Three bosons on a ring with a barrier

Three bosons (ħ = m = 1) move in the continuum on a ring of circumference 16, with −8 ≤ x ≤ 8, in the potential v(x) = χ[−0.25, 0.25], where χ is 1 on its interval and 0 elsewhere. They have the Rydberg-dressed repulsion w(r) = 0.5/[1 + r⁶] along the chord r = (16/π)|sin(πΔx/16)|. E is the lowest level without flux. What does a flux Φ of half a quantum do?

Bounds, including those on one-particle levels, are rounded outwards (lower ones down, upper ones up). Gaps come from the printed numbers.

The lowest one-particle levels are:
Φ | orbital | free wavenumber | energy to first order in v | certified at least
0 | 1 | 0 | 0 + 0.0313 | 0.0128
0 | 2, 3 | ±(1/8)π | 0.0771 + 0.0313 ± 0.0310 | 0.0772, 0.1232
0 | 4, 5 | ±(1/4)π | 0.3084 + 0.0313 ± 0.0305 | 0.3091, 0.3658
½ | 1, 2 | ±(1/16)π | 0.0193 + 0.0313 ± 0.0312 | 0.0193, 0.0529
Dropping w gives E ≥ 3 × 0.0128 = 0.0384.

A preliminary trial state gives E ≤ 0.17. Bazley's inequality w ≥ P[P(w + c)⁻¹P]⁻¹P − c holds for any projection P and shift c > 0. If P keeps the orbital products with energy under the cutoff 0.17 + 3c, all others stay at or above 0.17, and a finite matrix gives the bound. Projected singly, the pairs in the orbitals (1,1,1), even or odd under exchange, would trade means for harmonic means:
pair | number | ⟨w⟩ | 1/⟨1/(w + 0.02)⟩ − 0.02
(1,1) even | 3 | 0.082 | 0.007
First order is about 0.0384 + 3 × 0.082 ≈ 0.284. The cutoff 0.23 keeps five states and gives 0.067. The best trial state's main configurations in the first eight orbitals have these uncertified weights.
orbitals | energy | in that matrix's lowest state | in the best trial state
(1,1,1) | 3 × 0.0128 = 0.0384 | 0.9809 | 0.7117
(1,2,2) | 0.0128 + 2 × 0.0772 = 0.1672 | 0.0103 | 0.1097
(1,1,3) | 2 × 0.0128 + 0.1232 = 0.1488 | 0.0088 | 0.1075
(1,3,3) | 0.0128 + 2 × 0.1232 = 0.2592 | left out | 0.0241
(2,3,4) | 0.0772 + 0.1232 + 0.3091 = 0.5095 | left out | 0.0116
(1,4,4) | 0.0128 + 2 × 0.3091 = 0.6310 | left out | 0.0077
(2,2,5) | 2 × 0.0772 + 0.3658 = 0.5202 | left out | 0.0075
all others | – | under 0.0005 | 0.0202

Rayleigh–Ritz gives upper bounds, and gaps are relative to w's effect, 0.124.
c | cutoff | states | lower | upper | gap | time
0.02 | 0.23 | 5 | 0.06 | 0.21 | 121% | 20 ms
0.1 | 0.47 | 16 | 0.112 | 0.193 | 65% | 20 ms
0.3 | 1.07 | 47 | 0.147 | 0.168 | 17% | 20 ms
0.7 | 2.27 | 140 | 0.1592 | 0.1633 | 3.3% | 30 ms
1.5 | 4.67 | 390 | 0.16190 | 0.16235 | 0.36% | 70 ms
3 | 9.17 | 1033 | 0.16215 | 0.16230 | 0.12% | 0.49 s
At the fixed cutoff 4.67, c = 0.075 gives 0.15769, c = 0.75 gives 0.16153, c = 1.5 gives 0.16190 and c = 1.65 gives only the omitted states' 4.67 − 3 × 1.65 = −0.28. Altogether 0.16215 ≤ E ≤ 0.16230.

The same method encloses the other state.
state | bound without w | main orbitals and weight | lower | upper | minus E
lowest level at Φ = ½ | 0.0579 | (1,1,1), 50% | 0.19649 | 0.19663 | [0.03419, 0.03448]
The flux raises the ground state by between 0.03419 and 0.03448.

Other repulsions give:
w | ground state at Φ = 0 | at Φ = ½ | shift
0.05/[1 + r⁶] | [0.06081, 0.06084] | [0.08447, 0.08449] | [0.02363, 0.02368]
0.125/[1 + r⁶] | [0.08713, 0.08718] | [0.11543, 0.11548] | [0.02825, 0.02835]
0.25/[1 + r⁶] | [0.11970, 0.11980] | [0.15200, 0.15211] | [0.03220, 0.03241]
0.75/[1 + r⁶] | [0.18837, 0.18870] | [0.22246, 0.22278] | [0.03376, 0.03441]